The ground-state spin of spins 1 on a pair of butterflies linked at the wing tips

All 8 sites have spin s = 1. H = Σ J Sᵢ·Sⱼ over 12 bonds:
J = 2 on 1–2, 5–6
J = 1 on 1–3, 1–4, 2–3, 2–4, 5–7, 5–8, 6–7, 6–8
J = −1 on 3–7, 4–8
Without diagonalizing, which total spin from 0 to 8 has the least energy E(S)? M is the total Sᶻ.

Bounds are rounded outwards (lower ones down, upper ones up). Differences and the percentage come from the printed bounds.

Lieb–Mattis fails on the loop 1–2–3–1, with its 3 antiferromagnetic bonds. A best collinear state turns 2, 5 down and frustrates 1–3, 1–4, 6–7, 6–8, for an energy −14 + 2×4 = −6 and |M| = 4. Others tie with it at |M| = 0 and 2.

S(A) sums the spins on the sites A, and a ⊗ b → c gives the sizes of two spins and of their sum. In a coupled state Sᵢ acts as gᵢS(A) (projection theorem), with g = 1 at first. Joining A to B adds the energy K times the product S(A)·S(B), where K = Σ J gᵢgⱼ over the bonds between them:
  Align S(3,4) to 2: g = 1/2.
  Align S(7,8) to 2: g = 1/2.
  S₅ with S₆, 1 ⊗ 1 → 1: product (2 − 2 − 2)/2 = −1, K = 2, energy −2; g scales by 1/2 and 1/2.
  S₁ with S₂, 1 ⊗ 1 → 1: product (2 − 2 − 2)/2 = −1, K = 2, energy −2; g scales by 1/2 and 1/2.
  S(1,2) with S(3,4), 1 ⊗ 2 → 1: product (2 − 2 − 6)/2 = −3, K = 4×1×(1/2)×(1/2) = 1, energy −3; g scales by (2 − 3)/2 = −1/2 and 3/2.
  S(1,2,3,4) with S(7,8), 1 ⊗ 2 → 3: product (12 − 2 − 6)/2 = 2, K = −2×1×(1/2)×(3/4) = −0.75, energy −1.5; g scales by (2 + 2)/12 = 1/3 and 2/3.
  S(1,2,3,4,7,8) with S(5,6), 3 ⊗ 1 → 2: product (6 − 12 − 2)/2 = −4, K = 4×1×(1/3)×(1/2) = 2/3, energy −8/3.
So min E ≤ −2×2 − 3 − 1.5 − 8/3 = −67/6, with S = 2. A matrix-product state certifies E(2) ≤ −11.543. Any sector with a lower bound above that is out.

Split H − 2M into solvable pieces, whose minima add up to a lower bound. M′ is a piece's own M:
  −S₃·S₇ − M′ is least at 1 ⊗ 1 → 2: −1 − 1×2 = −3; likewise S₄·S₈
  0.5 S(1,2,3)² − M′ is least at spin 0: 0.5×0 − 1×0 = 0; likewise S(1,2,4)², S(5,6,7)² and S(5,6,8)²
Bonds in several pieces get their full J: 2×1 = 2 on 1–2 (and bonds equivalent by symmetry). The pieces' fields total 2×1 = 2 on every site. Subtract the squares' s(s+1) terms, 12. The sum is −2×3 − 12 = −18, so at M = S, E(S) ≥ −18 + 2S. That reaches −11.543 at S ≈ 3.23, and excludes S ≥ 4.

A moment bound minimizes ⟨H⟩ requiring only ⟨O†O⟩ ≥ 0 for spin polynomials O of a given degree (at degree 3, scalars and vectors on connected sites), and that S² acts as S(S+1) in the moments used. Optimality adds two facts about a sector's lowest state: ⟨[H, Sᵢ·Sⱼ×Sₖ]⟩ = 0, and ⟨[O, [H, O]]⟩ ≥ 0 for O = Σ c Sᵢ·Sⱼ. Certified bounds on E(S) (costs are for S = 2), with a dash where one wasn't run:
S | multiplets | degree 1 (7 moments, <0.1 s) ≥ | degree 2 (67, <0.1 s) ≥ | + optimality (67, 0.1 s) ≥ | + degree 3 (208, 0.2 s) ≥ | trial ≤
0 | 91 | −12.001 | −10.001 | – | – | –
1 | 232 | −15.001 | −10.847 | −10.827 | −10.570 | −10.442
2 | 280 | −15.929 | −11.599 | −11.587 | −11.545 | −11.543
3 | 238 | −15.798 | −11.303 | −11.297 | −10.752 | −10.745
The spins not listed are already excluded.

Degree 1 removes none; degree 2 removes S = 0, 1 and 3. E(2) is enclosed to 0.002 (0.017% of 11.543). So the ground state has S = 2. The lowest level of another spin lies between −10.752 + 11.543 = 0.791 and −10.745 + 11.545 = 0.8 higher.

Uncertified mean ⟨Sᶻᵢ⟩ at M = S = 2 in the last relaxation (trial state in brackets): −0.31 (−0.31) on {1,2,5,6}, 0.81 (0.81) on {3,4,7,8}.